Extended Bose–Hubbard model on the square tube at fixed chemical potential: moment bootstrap

Each site of the infinite square tube (four legs, joined by a ring of rungs at every step) holds any number of bosons, n = b†b. A site has 2 leg bonds and 2 rung bonds.
H = −Σ_leg (b_i†b_j + h.c.) − Σ_rung (b_i†b_j + h.c.) + Σ_leg n_i n_j + Σ_rung n_i n_j + 3 Σ n_i(n_i − 1) − 4 Σ n_i.
Bound e, the lowest energy per site over all particle numbers.

Bounds and proved ranges are rounded outwards (lower ends down, upper ends up). Gaps come from the rounded bounds.

For a first lower bound, dropping (b_i − b_j)†(b_i − b_j) ≥ 0 and n_i n_j ≥ 0 from every bond leaves 3n(n − 1) − 8n on each site. For n = 0, 1, 2, … this convex function starts 0, −8, −10, −6, 4, so e ≥ −10.

Trial states give the upper bounds −3.976 from a mean-field product with ⟨n⟩ = 0.95 and |⟨b⟩| = 0.91; −4.082 from a product of clusters of 4 sites; −4.104, −4.165, −4.214 and −4.222 from matrix-product states of bond dimension 2, 4, 8 and 12.

The bootstrap works with the moments of a large periodic lattice's ground state, which stays a ground state when averaged over the space group, complex conjugation and the global phase. Let 1 be a neighbour of site 0 across a leg bond and 2 be a neighbour across a rung bond, and average over the choices. Then
e = −4⟨n⟩ + 3⟨b†²b²⟩ − 2⟨b₀†b₁⟩ − 2⟨b₀†b₂⟩ + ⟨n₀n₁⟩ + ⟨n₀n₂⟩.
Minimizing this under constraints that the ground state obeys gives a lower bound. For any operators O, the matrix ⟨O†O′⟩ is positive (positivity), and ⟨[H, O]⟩ = 0 (stationarity). As no O can lower the energy, the matrix G(O, O′) = ½⟨O†[H, O′] + O′†[H, O]⟩ is positive too (stability). For example,
G(b, b) = 4⟨n⟩ − 6⟨b†²b²⟩ + 2⟨b₀†b₁⟩ + 2⟨b₀†b₂⟩ − 2⟨n₀n₁⟩ − 2⟨n₀n₂⟩
G(b†, b†) = −4 + 12⟨n⟩ + 6⟨b†²b²⟩ − 2⟨b₀†b₁⟩ − 2⟨b₀†b₂⟩ + 2⟨n₀n₁⟩ + 2⟨n₀n₂⟩
G(n, n) = 2⟨b₀†b₁⟩ + 2⟨b₀†b₂⟩
G(b², b²) = 2⟨b†²b²⟩ − 12⟨b†³b³⟩ + 4⟨b₀†²b₀b₁⟩ + 4⟨b₀†²b₀b₂⟩ − 4⟨b₀†²b₁†b₀²b₁⟩ − 4⟨b₀†²b₂†b₀²b₂⟩
G(b†b², b†b²) = −2⟨b†²b²⟩ − 14⟨b†³b³⟩ − 6⟨b†⁴b⁴⟩ + 4⟨b₀†²b₀b₁⟩ + 4⟨b₀†²b₀b₂⟩ − 2⟨b₀†²b₁†b₀²b₁⟩ − 2⟨b₀†²b₂†b₀²b₂⟩ + 2⟨b₀†³b₀²b₁⟩ + 2⟨b₀†³b₀²b₂⟩ − 2⟨b₀†³b₁†b₀³b₁⟩ − 2⟨b₀†³b₂†b₀³b₂⟩
G(b†², b†²) = −4 + 80⟨n⟩ + 70⟨b†²b²⟩ + 12⟨b†³b³⟩ − 8⟨b₀†b₁⟩ − 8⟨b₀†b₂⟩ + 16⟨n₀n₁⟩ + 16⟨n₀n₂⟩ − 4⟨b₀†²b₀b₁⟩ − 4⟨b₀†²b₀b₂⟩ + 4⟨b₀†²b₁†b₀²b₁⟩ + 4⟨b₀†²b₂†b₀²b₂⟩
G(b, b†b²) = −2⟨b†²b²⟩ − 6⟨b†³b³⟩ + 2⟨b₀†²b₀b₁⟩ + 2⟨b₀†²b₀b₂⟩ − 2⟨b₀†²b₁†b₀²b₁⟩ − 2⟨b₀†²b₂†b₀²b₂⟩

The first rung is positivity for the operators 1, b₀², b₀³, and b, b† and n on site 0 and its 4 neighbours. Later rungs add stationarity and stability, which grow with the moments in use, and these groups of operators with their adjoints (not counting any that the first rung has):
hops (8 operators): b_i†b_j, n_j on bonds at site 0
far (46 operators): b within four steps
two-step (26 operators): b_i†b_k for two-step paths that contain site 0
cubics (42 operators): b_i, n_i b_i, n_i b_j, b_i†b_j² on the hops' bonds
pairs (17 operators): b_i², b_i b_j there
quartics (25 operators): b_i†²b_i², b_i†²b_i b_j, n_i n_j there
integers: ⟨O†(n₀ − m)(n₀ − m − 1)O′⟩ is positive, for m = 0…3 and O of degree 2 or less
Each dual certificate is checked in interval arithmetic. Its residual is controlled by a priori bounds ⟨b†ᵏbᵏ⟩ ≤ 2.4, 3.2, 3.3, 3.8, … for k = 1, 2, …, which follow from G(bᵏ, bᵏ) ≥ 0.

Each row keeps the earlier constraints. Where there was a choice, the first column shows the gap that each candidate would leave, and the best was taken. Gaps to −4.222 are relative to the size of the best trial state's hopping energy, which is 3.43.
gap if added | added | moments | largest matrix | e ≥ | gap | seconds (other candidates excluded)
– | first rung | 13 | 6 | −6.051 | 53% | 0.03
– | stationarity and stability | 33 | 6 | −6.051 | 53% | 0.02
hops 13%, far 53%, two-step 25%, cubics 21%, pairs 53%, quartics 52%, integers 52% | hops | 128 | 14 | −4.680 | 13% | 0.05
far 13%, two-step 9.5%, cubics 9.3%, pairs 11%, quartics 9.0%, integers 13% | quartics | 287 | 39 | −4.532 | 9.0% | 0.1
far 9.0%, two-step 5.9%, cubics 7.9%, pairs 9.0%, integers 8.7% | two-step | 360 | 65 | −4.426 | 5.9% | 0.3
far 5.6%, cubics 4.6%, pairs 5.2%, integers 5.5% | cubics | 808 | 65 | −4.380 | 4.6% | 2
far 3.0%, pairs 4.5%, integers 4.6% | far | 1629 | 65 | −4.324 | 3.0% | 10
pairs 2.9%, integers 2.9% | integers | 1645 | 65 | −4.322 | 2.9% | 13
– | pairs | 1645 | 65 | −4.320 | 2.9% | 11
The last rung has 121 stationarity equations. Its gap is 6.5% without stability, 5.1% without hops, 4.8% without cubics, 4.5% without far, 4.5% without two-step, 4.3% without quartics, 3.1% without stationarity and still 2.9% without integers or without pairs.

Some optimal moments of the first and last rungs follow. They are uncertified, and quantities at an optimum use their unrounded values. Extremizing a moment on the last rung, with the energy held below the best trial state's, proves a range for it. A dash marks a first-rung moment that isn't in e, or a range that wasn't calculated.
moment | first rung | last rung | proved range
⟨n⟩ | 1.10 | 0.98 | 0.90 to 1.05
⟨b†²b²⟩ | 0.11 | 0.45 | 0.34 to 0.58
⟨b₀†b₁⟩ | 1.10 | 0.86 | 0.73 to 0.94
⟨b₀†b₂⟩ | 1.100 | 0.867 | –
⟨n₀n₁⟩ | 1.210 | 0.854 | –
⟨b†³b³⟩ | – | 0.100 | –
At the last optimum, G(b, b†b²)² ≤ G(b, b) G(b†b², b†b²) reads 0.518² ≤ 1.26 × 1.33. The bounds leave open whether the density is exactly 1. In all, −4.320 ≤ e ≤ −4.222. Fitted to the last rung's moments, the operator A ≈ b₀ + 0.68n₀b₀ − 0.46 Σ_leg b_j − 0.42 Σ_rung b_j + 0.024n₀ Σ_leg b_j + 0.039n₀ Σ_rung b_j + 0.056 Σ_leg n_j b_j + 0.1 Σ_rung n_j b_j has ⟨A†A⟩ = 0.0080 before rounding, against 0.98 for its first term alone, so its square is a nearly tight constraint.

With stationarity, stability, hops, quartics and two-step added, at other chemical potentials:
coefficient of Σ n | e ≥ | trial state's e | ⟨n⟩
−1 | −1.96 | −1.78 | 0.47 to 0.78
−5/2 | −3.08 | −2.88 | 0.62 to 0.94
−11/2 | −6.02 | −5.80 | 0.94 to 1.25
−7 | −7.84 | −7.61 | 1.10 to 1.41